How much do the electrons of Es²²⁺ repel?

The einsteinium ion Es²²⁺ has 77 electrons and a fixed nucleus, with H = Σᵢ(−½∇ᵢ² − 99/rᵢ) + W (continuum, nonrelativistic, atomic units), where W sums 1/rᵢⱼ over 2926 pairs. Bound ⟨W⟩ and ⟨Σ1/rᵢ⟩ in an exact ground state, of energy E.

Bounds are rounded outwards (lower ones down, upper ones up). The gap and percentages come from the printed numbers.

The Hartree–Fock determinant [Xe] 4f¹⁴ 5d⁹ ²D gives E ≤ −30383. So for any number t, a lower bound L on H + tW gives, in the ground state, t⟨W⟩ ≥ L − E ≥ L + 30383. Smearing the 77 electrons to Gaussians of width s lowers their repulsion, and their difference from a screening charge (charges q shaped like exp(−r²/a²)) has a positive Coulomb energy. Dropping that square gives Onsager's inequality W ≥ Σᵢu(rᵢ) − D, with u(r) = maxₛ[Σq erf(r/√(a² + s²))/r − 1/(√(2π)s)] and D = ΣΣqq′/√(π(a² + a′²)). That leaves independent electrons, whose lowest levels we add up. At t = 0, (q, a) = (3.3, 0.02), (13.3, 0.07), (33.1, 0.21), (27, 0.51) gives D ≤ 10198.08 (the unrounded sum of self-energies near 217, 1008, 2081, 570 and cross terms near 680, 584, 197, 2244, 787, 1828). At a few radii, with one term for each Gaussian and the smeared electron's self-energy last, adding the terms as rounded:

r | best s | u(r) | screened charge 99 − ru
0.01 | 0.011 | 153 + 210 + 177 + 60 − 36 = 564 | 93.4
0.03 | 0.016 | 99 + 197 + 176 + 60 − 25 = 507 | 83.8
0.1 | 0.035 | 33.0 + 123.6 + 163.3 + 58.8 − 11.4 = 367.3 | 62.3
0.3 | 0.082 | 11.0 + 44.3 + 103.7 + 53.0 − 4.9 = 207.1 | 36.9
1 | 0.34 | 3.30 + 13.30 + 33.09 + 26.43 − 1.17 = 74.95 | 24.1

Lower bounds on the filled levels of −½∇² − 99/r + u are 1s² −4351.13, 2s² −787.85, 2p⁶ −766.62, 3s² −220.30, 3p⁶ −209.39, 3d¹⁰ −188.45, 4s² −72.83, 4p⁶ −67.54, 4d¹⁰ −57.50, 4f¹⁴ −43.52, 5s² −30.29, 5p⁶ −28.00, 5d⁹ −23.81, so E ≥ −20637.17 − 10198.08 ≥ −30836. That gap, 453 or 1.5% of the upper bound's size, gets divided by t, so t can't be small, while a large t distorts the atom.

The ground state's kinetic energy is |E| (virial theorem), so rescaling it gives the sharper 2|E| − t⟨W⟩ ≤ 2√(|E||L|). As |E| − √(|E||L|) grows with |E| here, 30383 may stand for |E|. The table shows both versions.

t | L | ⟨W⟩, plain | ⟨W⟩, rescaled
−1 | −42537 | ≤ 12154 | ≤ 11134
−0.95 | −41856 | ≤ 12077 | ≤ 11112
−0.7 | −38597 | ≤ 11735 | ≤ 11034
−0.5 | −36170 | ≤ 11574 | ≤ 11070
−0.3 | −33908 | ≤ 11750 | ≤ 11428
−0.2 | −32840 | ≤ 12285 | ≤ 12047
−0.1 | −31815 | ≤ 14320 | ≤ 14156
0.07 | −30177 | ≥ 2942 | ≥ 2947
0.15 | −29454 | ≥ 6193 | ≥ 6241
0.2 | −29018 | ≥ 6825 | ≥ 6903
0.3 | −28188 | ≥ 7316 | ≥ 7453
0.5 | −26748 | ≥ 7270 | ≥ 7501
0.7 | −25618 | ≥ 6807 | ≥ 7097

At t = −0.7, with u and D multiplied by 0.3, (q, a) = (2.7, 0.017), (10.9, 0.058), (33.2, 0.15), (30.2, 0.33) gives 0.3D ≤ 3986.71 (the unrounded sum of self-energies near 51.3, 245, 879, 331 and cross terms near 165, 201, 83.5, 762, 333, 936) and, per electron, the lower bounds 1s² −4707.41, 2s² −1069.91, 2p⁶ −1062.56, 3s² −428.79, 3p⁶ −424.46, 3d¹⁰ −416.26, 4s² −222.81, 4p⁶ −220.32, 4d¹⁰ −215.63, 4f¹⁴ −209.20, 5s² −135.63, 5p⁶ −134.20, 5d⁹ −131.57, so H + tW ≥ −34610.17 − 3986.71 ≥ −38597. Hence ⟨W⟩ ≤ 2(30383 − √(30383 × 38597))/(−0.7) ≤ 11034.

At t = 0.5, with u and D multiplied by 1.5, (q, a) = (4.5, 0.024), (17.4, 0.093), (31.9, 0.32), (14.4, 1.1) gives 1.5D ≤ 10587.55 (the unrounded sum of self-energies near 505, 1948, 1903, 113 and cross terms near 1380, 757, 99.7, 2819, 384, 679) and, per electron, the lower bounds 1s² −4195.88, 2s² −676.88, 2p⁶ −647.67, 3s² −149.76, 3p⁶ −136.03, 3d¹⁰ −109.88, 4s² −27.54, 4p⁶ −22.01, 4d¹⁰ −11.95, 5s² −2.03, 5p⁶ −0.52, 23 at the edge of the continuum −0.01, so H + tW ≥ −16160.09 − 10587.55 ≥ −26748. Hence ⟨W⟩ ≥ 2(30383 − √(30383 × 26748))/0.5 ≥ 7501.

So 7501 ≤ ⟨W⟩ ≤ 11034, around the determinant's 9858. The width is 36% of that value and 7.8 times the energy gap, and rescaling removed 17% of the plain interval. The virial theorem also gives 99⟨Σ1/rᵢ⟩ = ⟨W⟩ + 2|E|, so ⟨Σ1/rᵢ⟩ is between (7501 + 60766)/99 ≥ 689 and (11034 + 61672)/99 ≤ 735. The determinant has 2 × 98.4 + 2 × 23.4 + 6 × 23.5 + 2 × 9.3 + 6 × 9.3 + 10 × 9.2 + 2 × 4.3 + 6 × 4.2 + 10 × 4.1 + 14 × 3.9 + 2 × 2.1 + 6 × 2.0 + 9 × 1.9 ≈ 714, subshell by subshell. The ratio of repulsion to nuclear attraction, ⟨W⟩/(⟨W⟩ + 2|E|), lies between 0.108 and 0.154.